Bounds on the magnetization curve of the spin-1 Heisenberg antiferromagnet on the bilayer J₁–J₂ square lattice, J = (1/2, 1, 1/4)

Spins 1 sit on the infinite bilayer J₁–J₂ square lattice. Its 2D cell has two sites (A1, A2), and A1(1,0) is A1 shifted by (1,0) cells. Each cell's nine bonds form three symmetry classes:
class 1, J₁ = 1/2: A1–A1(1,0), A1–A1(0,1), A2–A2(1,0), A2–A2(0,1) (in a layer, making separate nets)
class 2, J₂ = 1: A1–A1(1,1), A1–A1(1,−1), A2–A2(1,1), A2–A2(1,−1) (in a layer, making separate nets)
class 3, J₃ = 1/4: A1–A2 (rungs, making dimers)
H = Σ J Sᵢ·Sⱼ − h Σ Sᶻᵢ counts each bond once, with ħ = 1. Bound the ground-state energy per site e at every h ≥ 0, and the field h* at which all spins become polarized.

Decimal bounds and ranges are rounded outwards (lower ends down, upper ends up). Gaps come from the rounded bounds.

Let c₁, c₂, c₃ be the mean of ⟨S·S⟩ over each class, and m that of ⟨Sᶻ⟩. Then e = c₁ + 2c₂ + (1/8)c₃ − hm. A piece with total spin T has Tᶻ ≤ T, so any rising line under its levels, plotted against T, is an operator inequality in Tᶻ. Averaged over the piece's symmetry copies, it holds for these means in any state. S₁, S₂, … are a piece's spins as listed, and a sum of spins shares its letter with its quantum number.

The bond A1–A1(1,0) has levels −2, −1, 1 at T = 0, 1, 2, so c₁ ≥ max[−2, 2m − 2, 4m − 3].
The bond A1–A1(1,1) likewise gives c₂ ≥ max[−2, 2m − 2, 4m − 3].
The bond A1–A2 likewise gives c₃ ≥ max[−2, 2m − 2, 4m − 3].
(a) On the tetrahedron {A1, A1(1,0), A1(0,−1), A1(1,−1)}, T = S₁+S₂+S₃+S₄ gives S₁·S₂ + S₁·S₃ + S₁·S₄ + S₂·S₃ + S₂·S₄ + S₃·S₄ = (1/2)T(T+1) − 4. Its lowest level for each T is −4, −3, −1, 2, 6 at T = 0, 1, 2, 3, 4, and Tᶻ averages to 4m. So
  4c₁ + 2c₂ ≥ max[−4, 4m − 4, 8m − 5, 12m − 7, 16m − 10].
(b) On the square {A1, A1(2,0), A1(1,1), A1(1,−1)} (opposite corners first), K = S₁+S₂, L = S₃+S₄ and T = K+L give K·L = (1/2)T(T+1) − (1/2)L(L+1) − (1/2)K(K+1). Its lowest level for each T is −6, −5, −3, 0, 4 at T = 0, 1, 2, 3, 4, and Tᶻ averages to 4m. So
  4c₂ ≥ max[−6, 4m − 6, 8m − 7, 12m − 9, 16m − 12].

Minimizing e under these, with c₁ ≤ 1, c₂ ≤ 1, c₃ ≤ 1 and |m| ≤ 1, gives a broken line:
h | optimal c₁, c₂, c₃ | optimal m | e ≥
0 to 11/4 | −1/4, −3/2, −2 | 0 | −7/2
11/4 to 21/4 | −1/8, −5/4, −3/2 | 1/4 | −45/16 − (1/4)h
21/4 to 8 | 1/8, −3/4, −1 | 1/2 | −3/2 − (1/2)h
8 to 21/2 | 1/2, 0, 0 | 3/4 | 1/2 − (3/4)h
above 21/2 | 1, 1, 1 | 1 | 25/8 − h
As e is concave in h, and its slope is at least −1, only the corners need proof, each by a positive combination of the inequalities:
  h = 0: e = (1/8)c₃ + (1/2)(2c₁ + c₂) + (3/2)c₂ ≥ −1/4 − 1 − 9/4 = −7/2
  h = 11/4: e = (1/8)(c₃ − 2m) + (1/2)(2c₁ + c₂ − 2m) + (3/2)(c₂ − m) ≥ −1/4 − 1 − 9/4 = −7/2
  h = 21/4: e = (1/8)(c₃ − 2m) + (1/2)(2c₁ + c₂ − 4m) + (3/2)(c₂ − 2m) ≥ −1/4 − 5/4 − 21/8 = −33/8
  h = 8: e = (1/8)(c₃ − 4m) + (1/2)(2c₁ + c₂ − 6m) + (3/2)(c₂ − 3m) ≥ −3/8 − 7/4 − 27/8 = −11/2
  h = 21/2: e = (3/2)(c₂ − 4m) + (1/8)(c₃ − 4m) + (1/2)(2c₁ + c₂ − 8m) ≥ −9/2 − 3/8 − 5/2 = −59/8

Trial states give upper bounds. In the cone state the spins have azimuth 0° at A1, 180° at A2, advancing by 0° and 180° per cell along the axes, and one polar angle θ. So e ≤ −(17/8) sin²θ + (25/8) cos²θ − h cos θ, which is least at cos θ = (2/21)h, up to 1.
State 1 has all spins up: c₁ = 1, c₂ = 1, c₃ = 1 and m = 1, so e ≤ 25/8 − h.

The pieces are added one at a time below. Gaps are relative to 2.125, the size of the trial energy at h = 0. The last column is what the inequalities allow once e is at most the trial energy, before that is rounded.
h | e ≥ from bonds | with (a) | with (b) | e ≤ | gap | m over its saturated value
0 | −6.250 | −4.250 | −3.500 | −2.125 (cone) | 65% | ≤ 0.39
2 | −6.250 | −4.250 | −3.500 | −2.315 (cone) | 56% | ≤ 0.54
4 | −6.250 | −4.250 | −3.813 | −2.886 (cone) | 44% | ≤ 0.66
6 | −6.250 | −4.875 | −4.500 | −3.839 (cone) | 31% | 0.10 to 0.79
8 | −7.125 | −5.875 | −5.500 | −5.172 (cone) | 15% | 0.38 to 0.89
10 | −8.125 | −7.000 | −7.000 | −6.886 (cone) | 5.4% | 0.69 to 0.98

Above h = 21/2 the lower bound equals the polarized state's energy, so h* ≤ 21/2 = 10.5. The cone is lower than that state up to h = 21/2. So h* = 21/2 exactly.